The one-dimensional exponential model of [H–He–H]⁺

Three electrons on a continuous line repel by w(r) = exp(−r/2), in atomic units. Fixed nuclei of charges 1, 2 and 1 at x = −4, 0 and 4 attract each with v(x) = −exp(−|x + 4|/2) − 2 exp(−|x|/2) − exp(−|x − 4|/2). E is the lowest doublet, and E′ the lowest quartet. Nuclear repulsion is not included.

Bounds, including those on v, orbital energies and Onsager's cost, are rounded outwards (lower ones down, upper ones up). Gaps come from the printed numbers.

Cutting the line at ±12 with Neumann conditions can only lower E, and v ≥ −0.024 outside. With one, two or three electrons out there, their repulsion dropped and the rest bounded as below, the energy is at least −2.602 − 0.024 = −2.626, −1.602 − 2 × 0.024 = −1.650 or −3 × 0.024 = −0.072. So a lower bound for |x| < 12 holds on the whole line, up to −2.626.

At the nuclei, v(0) = −exp(−2) − 2 − exp(−2) = −2.271 and v(4) = −exp(−4) − 2 exp(−2) − 1 = −1.289. Inside the cuts, orbitals 1 to 6 have energies of at least −1.602, −1.048, −0.919, −0.703, −0.435, −0.228. Dropping w gives E ≥ −2 × 1.602 − 1.048 = −4.252.

Onsager: w is positive definite, so the three electrons with countercharges 0.5, 1.3 and 0.5 at −4, 0 and 4 have energy ≥ 0, self-terms included. In place of their repulsion, v becomes −0.5 exp(−|x + 4|/2) − 0.7 exp(−|x|/2) − 0.5 exp(−|x − 4|/2), at a cost of ½(3 + 0.5² + 1.3² + 0.5²)w(0) + 1.3w(4) + 0.25w(8) ≤ 2.776. The new levels inside the cuts give E ≥ −2 × 0.551 − 0.386 − 2.776 = −4.264, worse than dropping w.

A preliminary trial state gives E ≤ −3.21. Bazley's inequality w ≥ P[P(w + c)⁻¹P]⁻¹P − c holds for any projection P and shift c > 0. If P keeps the orbital products with energy under the cutoff −3.21 + 3c, all others stay at or above −3.21, and a finite matrix gives the bound. Projected singly, the pairs in the orbitals (1,1,2), even or odd under exchange, would trade means for harmonic means:
pair | number | ⟨w⟩ | 1/⟨1/(w + 0.15)⟩ − 0.15
(1,1) even | 1 | 0.653 | 0.584
(1,2) odd | 1.5 | 0.357 − 0.063 ≈ 0.294 | 0.237
(1,2) even | 0.5 | 0.357 + 0.063 ≈ 0.420 | 0.312
First order is about −4.252 + 0.653 + 1.5 × 0.294 + 0.5 × 0.420 ≈ −2.948. The cutoff −2.76 keeps 28 doublets and gives −3.229. The best trial state's main configurations in the first eight orbitals have these uncertified weights.
orbitals | energy | in that matrix's lowest state | in the best trial state
(1,1,2) | −2 × 1.602 − 1.048 = −4.252 | 0.5547 | 0.5260
(1,1,4) | −2 × 1.602 − 0.703 = −3.907 | 0.2442 | 0.2288
(1,2,3) | −1.602 − 1.048 − 0.919 = −3.569 | 0.1714 | 0.2019
(1,3,4) | −1.602 − 0.919 − 0.703 = −3.224 | 0.0210 | 0.0301
(1,1,6) | −2 × 1.602 − 0.228 = −3.432 | 0.0047 | 0.0045
(2,2,4) | −2 × 1.048 − 0.703 = −2.799 | 0.0020 | 0.0028
(2,4,4) | −1.048 − 2 × 0.703 = −2.454 | left out | 0.0012
all others | – | 0.0020 | 0.0047

Rayleigh–Ritz with walls at ±12 gives upper bounds, and gaps are relative to w's effect, 1.04.
c | cutoff | Neumann states | lower | upper | gap | time
0.15 | −2.76 | 28 | −3.229 | −3.208 | 2.0% | 0.15 s
0.3 | −2.31 | 69 | −3.2208 | −3.2128 | 0.77% | 0.17 s
0.7 | −1.11 | 302 | −3.2169 | −3.2145 | 0.23% | 0.35 s
1.5 | 1.29 | 1473 | −3.21561 | −3.21501 | 0.058% | 3.7 s
So −3.21561 ≤ E ≤ −3.21501. The trial state has ⟨Σw⟩ ≈ 0.771 and largest natural occupations 1.895, 0.990, 0.094, 0.017, with 0.66, 1.68 and 0.66 electrons nearest to x = −4, 0 and 4.

The same method encloses the other state.
state | bound without w (inside the cuts) | main orbitals and weight | lower | upper | minus E
lowest quartet | −3.569 | (1,2,3), 77% | −3.066435 | −3.066413 | [0.148575, 0.149197]

Moving the three nuclei gives:
spacings | nuclear repulsion | that plus E | E′ − E
3, 3 | 4w(3) + w(6) = 0.9423 | [−2.7230, −2.7215] | [0.27545, 0.27709]
3.5, 3.5 | 4w(3.5) + w(7) = 0.7253 | [−2.6910, −2.6897] | [0.19836, 0.19975]
4, 4 | 4w(4) + w(8) = 0.559657 | [−2.65596, −2.65535] | [0.148575, 0.149197]
4.5, 4.5 | 4w(4.5) + w(9) = 0.4327 | [−2.6263, −2.6237] | [0.11672, 0.11940]
5.5, 5.5 | 4w(5.5) + w(11) = 0.2598 | [−2.5843, −2.5810] | [0.08810, 0.09144]
The total rises at each step outwards.